Pairing of 90 active electrons in shells on a sphere's surface: quasi-spin bounds

Above four frozen levels, the model keeps four levels (l=4, l=5, l=6, l=7) at ε = 0, 5, 11, 18 (in model units), with room for Ω = 9, 11, 13, 15 time-reversed pairs. All 90 electrons are paired (seniority 0). With p_j pairs in level j, and S₊ = Σ S_j₊ creating a pair in any state,
H = 10 p₂ + 22 p₃ + 36 p₄ − G S₊S₋, G = 0.2.
Bound the lowest energy E in this sector.

Bounds are rounded outwards (lower ones down, upper ones up), and the terms that go into them to the safe side. Gaps come from the printed numbers, unless stated otherwise.

The levels are quasi-spins 9/2, 11/2, 13/2, 15/2, with S_j₊S_j₋ = p_j(Ω_j − p_j + 1). The Fermi sea p = (9, 11, 13, 12) gives E ≤ 828 − 0.2·(9·1 + 11·1 + 13·1 + 12·4) = 811.8. The total quasi-spin is ≤ 24, so its Casimir gives S₊S₋ ≤ 45·4 = 180 and E ≥ 828 − 0.2·180 = 792. The state φ that attains 180 fills each level to 15/16, and has energy (15/16)·936 − 36 ≤ 841.500.

Schur complement. The state φ draws 45 of 48 places without replacement, so its energy variance is (45·3/47)·[26832/48 − (936/48)²] ≤ 513.4309. Orthogonal to φ the quasi-spin is ≤ 23, so S₊S₋ ≤ 44·3 and H ≥ 828 − 0.2·132 = 801.6. The lower root of (841.5 − E)(801.6 − E) = 513.4309 gives E ≥ 791.360.

Hole pairs as bosons. The full levels have Σ 2ε_jΩ_j = 936, and S₊S₋ = S₋S₊ + 42. Since Ω_j − p_j ≥ S_j₋S_j₊/Ω_j, Cauchy–Schwarz shows that each of the 3 missing pairs takes away at most z, for any z > 36 with G Σ Ω_j/(z − 2ε_j) ≤ 1. At z = 40.0652 that sum is 0.2·(9/40.0652 + 11/30.0652 + 13/18.0652 + 15/4.0652) < 1, so E ≥ 936 − 8.4 − 3·40.0652 ≥ 807.404.

Barta. No off-diagonal element of H is positive, so E is at least the least local energy Hψ/ψ of any ψ > 0. With the amplitude Π x_j^p_j on each placement of the 45 pairs, Hψ/ψ = Σ 2ε_j p_j − G[45 + (Σ p_j/x_j)(Σ (Ω_j − p_j) x_j)]. For x = 1, 0.7504, 0.4509, 0.1015, the five lowest of the 20 fillings p and the highest are
(9, 11, 13, 12): 828 − 0.2·(45 + 170.7167·0.3045) ≥ 808.603
(9, 11, 10, 15): 870 − 0.2·(45 + 193.62·1.3527) ≥ 808.618
(9, 8, 13, 15): 906 − 0.2·(45 + 196.2755·2.2512) ≥ 808.628
(6, 11, 13, 15): 936 − 0.2·(45 + 197.27333·3) ≥ 808.636
(8, 9, 13, 15): 916 − 0.2·(45 + 196.6081·2.5008) ≥ 808.664
(7, 11, 13, 14): 900 − 0.2·(45 + 188.4212·2.1015) ≥ 811.806
So E ≥ 808.603.

Cauchy–Schwarz. Here the hole ordering S₊S₋ = S₋S₊ + 42 does better. With weights w = 0.04612, 0.07578, 0.15265, 0.72545 of sum 1, S₋S₊ ≤ Σ S_j₋S_j₊/w_j, so H ≥ Σ f_j(p_j) − 8.4 with convex f_j:
f₁ = −(0.2/0.04612)(p + 1)(9 − p), increments −30.356, −21.683, −13.010, −4.337, …, 39.029
f₂ = 10 p − (0.2/0.07578)(p + 1)(11 − p), increments −13.753, −8.475, −3.196, 2.082, …, 39.031
f₃ = 22 p − (0.2/0.15265)(p + 1)(13 − p), increments 7.588, 10.208, 12.829, 15.449, …, 39.032
f₄ = 36 p − (0.2/0.72545)(p + 1)(15 − p), increments 32.416, 32.967, 33.519, 34.070, …, 40.135
The 45 smallest increments end at 39.032 (next: 39.033) and give p = (9, 11, 13, 12), so E ≥ 0 + 110 + 286 + 421.248 − 8.4 ≥ 808.8480.

The projected BCS state (S₁₊ + 0.74 S₂₊ + 0.44 S₃₊ + 0.092 S₄₊)⁴⁵|0⟩/45! has a squared norm of about 5.25×10⁻³⁵, the t⁴⁵ coefficient of (1 + t)⁹ (1 + 0.5476 t)¹¹ (1 + 0.1936 t)¹³ (1 + 0.008464 t)¹⁵. It has ⟨p⟩ ≈ 8.98, 11.0, 12.9, 12.2 and, from unrounded values, Σ 2ε_j⟨p_j⟩ ≤ 831.245829 and ⟨S₊S₋⟩ ≥ 111.868083, so E ≤ 831.245829 − 0.2·111.868083 ≤ 808.87222. Barta's least and greatest local energies Hψ/ψ for a converged ψ > 0 (20 components, 10 ms) give 808.87150 ≤ E ≤ 808.87151, with ⟨p⟩ ≈ 8.98, 11.0, 12.9, 12.2. That upper bound is a gain of 2.92849 on the sea, of which this projected state misses 0.024%.

The column G = 0.2 gives the gap from each lower bound above to 808.87151, as a share of that gain. The other two use their own gains, and retuned, unrounded bounds.
method | G = 0.05 | G = 0.2 | G = 0.8 | time
Casimir | 2922% | 576% | 87% | <1 ms
Schur | 7032% | 598% | 39% | <1 ms
bosons | 197% | 50% | 12% | 70 ms
Barta | 14% | 9.2% | 1.1% | 30 ms
Cauchy–Schwarz | 0.030% | 0.80% | 6.1% | 50 ms